Three charged spinless bosons on a sphere around a monopole

Three charged spinless bosons move on a continuous sphere of radius R = 2 bohr, pierced evenly by four flux quanta (all Landau levels, no Zeeman term). In units of R and ħ²/mR², and with kinetic momenta π, H = Σ½πᵢ² + ΣV over three pairs, with V = 2/r along the chord r. E is the lowest level with L = 0.

Bounds are rounded outwards (lower ones down, upper ones up). Gaps come from the printed numbers.

Shells l = 2, 3, 4, 5, … have energies 1, 4, 8, 13, … This symmetry first occurs in the configuration (2)³, and has 1, 1, 1, 1, 1, 1, 1, … multiplets at kinetic energies 3, 9, 10, 13, 16, 17, 18, … So r ≤ 2 gives E ≥ 3 + 3 × 1 = 6.

In Legendre polynomials 1/r = ΣPₖ and r = 4/3 − (4/5)P₁ − (4/21)P₂ − (4/45)P₃ − (4/77)P₄ − … By exchange symmetry and angular momentum J, that state and the first of some other symmetries have these numbers of pairs.
pair | J | ⟨1/r⟩ = ⟨P₀⟩ + ⟨P₁⟩ + … | ⟨r⟩ | L = 0 | L = 2 | L = 3 | L = 4
(2)², symmetric | 0 | 1 − 2/3 + 2/7 − 1/14 + 1/126 = 5/9 | 20/11 | 0 | 7/5 | 0 | 0
(2)², symmetric | 2 | 1 − 1/3 − 3/49 + 2/49 + 1/441 = 286/441 | 2600/1617 | 3 | 4/7 | 15/7 | 11/7
(2)², symmetric | 4 | 1 + 4/9 + 4/49 + 1/196 + 1/15876 ≈ 1.5312 | 0.96177 | 0 | 36/35 | 6/7 | 10/7
For L = 0, first order is 3 + 2 × (1.9456), so E ≤ 6.892. Bazley's V ≥ Π(ΠV⁻¹Π)⁻¹Π, with Π projecting on this configuration, puts 1/⟨r⟩ for ⟨1/r⟩, giving 3 + 2 × (1.8658) ≈ 6.732. The untouched levels start at 9, so E ≥ 6.731.

Projecting V + c on all products under a kinetic cut leaves the others above cut − 3c. For example 1/(V + 13) ≈ 0.0675 − 0.00702P₁ − 0.00560P₂ − 0.00463P₃ − … Against Rayleigh–Ritz there, relative to the Coulomb shift 3.87:
cut | multiplets | c | lower | upper | gap | time
16 | 4 | 3 | 6.8680 | 6.8722 | 0.11% | 60 ms
27 | 10 | 6.7 | 6.87032 | 6.87107 | 0.019% | 0.21 s
46 | 24 | 13 | 6.87074 | 6.87088 | 0.0036% | 8.4 s (with set-up for all rows)
At the last cut c = 0 would give 6.87031. Altogether 6.87074 ≤ E ≤ 6.87088. In the trial state's main configurations, the projected (and trial) state has weight 0.997 (0.997) in (2)³ and 0.002 (0.002) in (2)(3)², and its pairs average P₁ ≈ −0.346 (−0.346), P₂ ≈ −0.063 (−0.063) and P₃ ≈ 0.052 (0.052).

The same method encloses those other symmetries' lowest levels.
symmetry | first in | first order | lowest level | against E
L = 2 | (2)³ | 3 + 2 × (0.7778 + 0.3706 + 1.5749) ≈ 8.447 | [7.720, 7.753] | 0.84912 to 0.88226 above
L = 3 | (2)³ | 3 + 2 × (1.3897 + 1.3125) ≈ 8.404 | [7.721, 7.744] | 0.85012 to 0.87326 above
L = 4 | (2)³ | 3 + 2 × (1.0191 + 2.1874) ≈ 9.413 | [8.440, 8.492] | 1.56912 to 1.62126 above